Is HCaBr linear or bent?

Let ρ be the departure of the H–Ca–Br angle of HCaBr from 180°, in radians, and model the bend as motion in a whole plane with radius ρ. In cm⁻¹,

H = −4.44∇² + V, V = 813ρ² + 506ρ⁴.

V was fitted to CCSD(T)/def2-TZVPP energies along a relaxed scan to ρ = 1.4 (rms error 3 cm⁻¹), and K = 4.44 comes from the mass-weighted length of that path's inner part; the rounded numbers define H. Its levels E(n, ℓ) have n radial nodes and angular momentum ℓ. Bound γ = 1 − 4[E(0,1) − E(0,0)]/[E(1,0) − E(0,0)], which is −1 for a harmonic linear molecule and +1 for a rigidly bent one. All claims are about this model, not about experiment.

Bounds, including derived ones, are rounded outwards (lower ones down, upper ones up). Slacks come from the printed numbers.

V is lowest at 180°, with harmonic quantum 2√(4.44·813) = 120.2. Put t = ρ². The uncertainty relation in sector ℓ is ⟨−∇²⟩⟨t⟩ ≥ (ℓ + 1)², so a line under V(t) gives a bound. V exceeds its tangent at t = b by 506(t − b)². For ℓ = 0, b = 0.07 gives −2.48 + 2√(4.44·883.84), so E(0,0) ≥ 122.8. For ℓ = 1, b = 0.14 gives −9.92 + 4√(4.44·954.68), so E(0,1) ≥ 250.5. For ℓ = 2, b = 0.2 gives −20.24 + 6√(4.44·1015.4), so E(0,2) ≥ 382.6.

From above, the radial function ρ^p exp(−kt) has ⟨tʲ⟩ = (p + 1)…(p + j)/(2k)ʲ and kinetic energy 2Kk(1 + ℓ²/p), or 2Kk at ℓ = 0. For ℓ = 0, p = 0 and k = 7.32 give kinetic energy 65.0016 and ⟨V⟩ = 55.5328 + 4.7217, so E(0,0) ≤ 125.257. For ℓ = 1, p = 1 and k = 7.56 give kinetic energy 134.266 and ⟨V⟩ = 107.540 + 13.280, so E(0,1) ≤ 255.09. For ℓ = 2, p = 2 and k = 7.77 give kinetic energy 206.993 and ⟨V⟩ = 156.950 + 25.144, so E(0,2) ≤ 389.09.

Barta's bound, the least local energy Hψ/ψ of a nodeless radial function, can follow the shape of V. The function exp(−13.3673t)(1 + 0.316t)^20 has local energy

(125.16 + 80.9984t − 13.8467t² + 84.0879t³ + 50.5271t⁴)/(1 + 0.316t)²,

which dips to 125.1600 at t = 0 and 125.1595 at t = 0.14. The table gives its minimum, checked by Sturm's theorem, and each bound's slack, which is its distance to the opposite bound in the last row of the final table, relative to the zero-point energy 125.2.

ℓ | Barta's function | bound | slack | slack of the tangent | slack from above
0 | exp(−13.3673t)(1 + 0.316t)^20 | 125.159 | 0.046% | 1.9% | 0.032%
1 | ρ exp(−15.1426t)(1 + 0.249t)^32 | 254.84 | 0.12% | 3.6% | 0.084%
2 | ρ² exp(−16.744t)(1 + 0.201t)^47 | 388.77 | 0.11% | 5.0% | 0.14%

E(1,0) has a node, so Barta's bound does not reach it. Write V = −69.2714 + 1187.44ρ² + 506(ρ² − 0.37)², and replace the square of R = ρ² − 0.37 by RPR ≤ R², where P projects on N states of the oscillator in front, as Bazley and Fox do. That lowers every level and leaves a finite matrix. With Ritz values from above, in N + 1 states:

N | E(0,0) | E(0,1) | E(0,2) | E(1,0) | γ | time
1 | [123.8, 125.3] | [251.7, 255.1] | [383.6, 389.1] | [368, 395] | [−1.17, −0.86] | 10 ms
2 | [125.188, 125.217] | [254.942, 254.986] | [388.879, 388.913] | [386.2, 393.5] | [−0.990, −0.933] | 10 ms
3 | [125.21586, 125.21641] | [254.9816, 254.9845] | [388.9050, 388.9126] | [393.220, 393.274] | [−0.93682, −0.93637] | 10 ms
4 | [125.21637, 125.21639] | [254.98431, 254.98434] | [388.91222, 388.91224] | [393.260, 393.273] | [−0.936521, −0.936425] | 10 ms
5 | [125.21638, 125.21639] | [254.98432, 254.98434] | [388.91222, 388.91224] | [393.27237, 393.27241] | [−0.936431, −0.936429] | 20 ms

So in this model HCaBr is close to the linear limit. E(1,0) − E(0,2), which is zero for an oscillator, lies in [4.3601, 4.3602]; first order in 506ρ⁴ gives 2·506·4.44/813 = 5.53.

Gaps and ratios use the printed bounds unless stated. Intermediate decimals and uncertified values are each rounded from full precision. The verdict uses the row N = 5.